An acceptor in a spherical valence band under uniaxial strain

The Luttinger parameters are γ₁ = 1 and γ₂ = γ₃ = 0.25. With spin-3/2 matrices J, in effective atomic units, H = 0.8125p² − 0.25(p·J)² + 0.25J_z² − 1/r. Enclose E, the lowest level with F_z = L_z + J_z = 1/2 and even parity, in the 3D continuum.

Bounds are rounded outwards (lower ones down, upper ones up), and each ε up to which W ≥ 0 is proved is rounded down. Gaps and percentages come from the printed numbers.

The bands' inverse masses are 0.5 and 1.5. At p = 0 the states J_z = 3/2, 1/2, −1/2, −3/2 have energies 0.5625, 0.0625, 0.0625 and 0.5625, so the lowest edge is E₀ = 0.0625. The kinetic energy is ½p·Gp for a 12×12 matrix G, whose symmetric choice has eigenvalues 0 (×4), 1.25 (×6) and 2.25 (×2). The momenta commute, so ½iε_abc J_c can be added to G_ab for free, which makes them 0.5 (×10) and 3.5 (×2).

The kinetic energy is at least 0.25p², and the sector's lowest Coulomb level has n = 1, so E ≥ −1/(2·0.5·1²) + 0.0625 ≥ −0.9375. From above, the trial function e^(−λr) with nℓ, m, spin = 1s, 0, 1/2 has ⟨H⟩ = 0.5λ² − λ + 0.0625, and λ = 1 gives E ≤ −0.4375.

To prove E ≥ ε, show that H − ε has no negative eigenvalue. For a share t of the kinetic energy, write H − ε = [t(p² + λ²)/2 − 1/r] + W. The bracket is diagonal in the Sturmians, which are Coulomb functions with the common exponent λ and ⟨1/r⟩ = 1. Its entries are tλn − 1, with n = radial nodes + ℓ + 1, so only the first few are negative. W is a sum of squares ‖Xψ‖². Projecting each Xψ on a few Sturmians can only lower it, and leaves a finite matrix (Bazley–Fox).

Take t = 0.49, λ = 1.7 and ε = −0.6456, so that W = ½p·(G − 0.49)p + diag(0.50005, 0.00005, 0.00005, 0.50005). Drop the last term, which is positive. Let c₁ to c₇ be ψ's coefficients on (nℓ, m, spin) = (1s, 0, 1/2), (2s, 0, 1/2), (3s, 0, 1/2), (3d, 2, −3/2), (3d, 1, −1/2), (3d, 0, 1/2), (3d, −1, 3/2). The bracket is nonnegative on all others, and on these it gives
  −0.167c₁² + 0.666c₂² + 1.499c₃² + 1.499c₄² + 1.499c₅² + 1.499c₆² + 1.499c₇².
Projected on n ≤ 2, the term in p·(G − t)p adds
  0.3251(c₁ − (√3/3)c₃ + 1.132c₄ − (50√6/153)c₆ + 1.132c₇)²
  + 0.8668(c₄ − 0.8492c₅ + 0.6866c₆ − 0.4807c₇)²
  + 0.02088(c₅ − 0.7238c₆ + 0.6812c₇)²
  + 0.01811(c₆ − 0.5545c₇)²
  + 0.01379(c₇)².
The sum has the diagonal 0.158, 0.666, 1.61, 2.78, 2.14, 2.14, 2.14. Eliminating c₇ down to c₁ gives the pivots 2.14, 1.98, 1.99, 2.51, 1.56, 0.666, 0.018. With no negative pivots, E ≥ −0.6456.

Now every square is projected on n ≤ N + 1 and ℓ ≤ max ℓ + 1. The upper bound is Rayleigh–Ritz's on n ≤ N, with its own λ, and both are checked in interval arithmetic.
N | max ℓ | functions | λ | t | lower | upper | gap/binding | seconds, given λ
1 | 0 | 1 | 1.7 | 0.47 | −0.632 | −0.43 | 0.33 | 0.1
2 | 1 | 2 | 1.6 | 0.49 | −0.582 | −0.43 | 0.25 | 0.1
3 | 2 | 7 | 1.6 | 0.49 | −0.566 | −0.543 | 0.037 | 0.1
5 | 4 | 21 | 1.6 | 0.48 | −0.5589 | −0.5531 | 0.0094 | 0.1
7 | 5 | 39 | 1.6 | 0.48 | −0.5567 | −0.55446 | 0.0036 | 0.2
10 | 6 | 82 | 1.6 | 0.48 | −0.55562 | −0.55474 | 0.0014 | 0.2
14 | 7 | 134 | 1.6 | 0.48 | −0.55518 | −0.554825 | 5.8e-4 | 0.2
20 | 8 | 260 | 1.6 | 0.48 | −0.55498 | −0.554849 | 2.1e-4 | 0.4
28 | 10 | 468 | 1.6 | 0.48 | −0.554902 | −0.554852 | 8.1e-5 | 1
34 | 12 | 682 | 1.6 | 0.48 | −0.554882 | −0.554853 | 4.7e-5 | 2
The binding energy obeys 0.617353 ≤ E₀ − E ≤ 0.617382, and relative gaps use its lower end. The earlier lower bounds fall short of the best upper one by 62% (heaviest mass) and 15% (the worked projection).

Keeping only the lowest angular momenta, at N = 20 and the same λ, with t searched afresh:
max ℓ | its weight in ψ at N = 34 (uncertified) | lower | upper
0 | 0.9309 | −0.592 | −0.43
2 | 0.0690 | −0.55502 | −0.55469
4 | 9.4e-5 | −0.55498 | −0.554849
6 | 1.1e-7 | −0.55498 | −0.554849

At N = 20 and λ = 1.6, a small t leaves more Sturmians with tλn < 1, and a large t makes W ≥ 0 fail sooner:
t | 1/(tλ) | W ≥ 0 is proved up to ε = | lower
0.05 | 12.5 | −0.0015 | −0.574
0.1 | 6.25 | −0.0655 | −0.5572
0.3 | 2.08 | −0.3215 | −0.55526
0.48 | 1.30 | −0.5519 | −0.55498

The best Ritz function's moments (uncertified), with the first trial's in brackets, are ⟨1/r⟩ ≈ 1.28 (1.00), ⟨r⟩ ≈ 1.21 (1.50), ⟨p²⟩ ≈ 1.92 (1.00), ⟨J_z⟩ ≈ 0.473 (0.500) and ⟨J_z²⟩ ≈ 0.343 (0.250).

Other levels, bounded the same way:
sector | level | lower | upper | level − E ≥ | ≤
F_z = 3/2, even | 1 | −0.16279 | −0.16255 | 0.39206 | 0.39234
F_z = 3/2, odd | 1 | −0.09975 | −0.09974 | 0.45510 | 0.45515
F_z = 1/2, odd | 1 | −0.10312 | −0.10311 | 0.45173 | 0.45178

The sector's lowest level of H + gJ_z² is concave in g, and its slope is the mean ⟨J_z²⟩. So the chords between lower bounds at ±g and E ≤ −0.554853 enclose that mean.
g | lower at g | lower at −g | mean ≥ | ≤
0.07 | −0.531311 | −0.579434 | 0.336 | 0.352
0.007 | −0.552484 | −0.557289 | 0.3384 | 0.3480
0.0008 | −0.554607 | −0.555156 | 0.307 | 0.379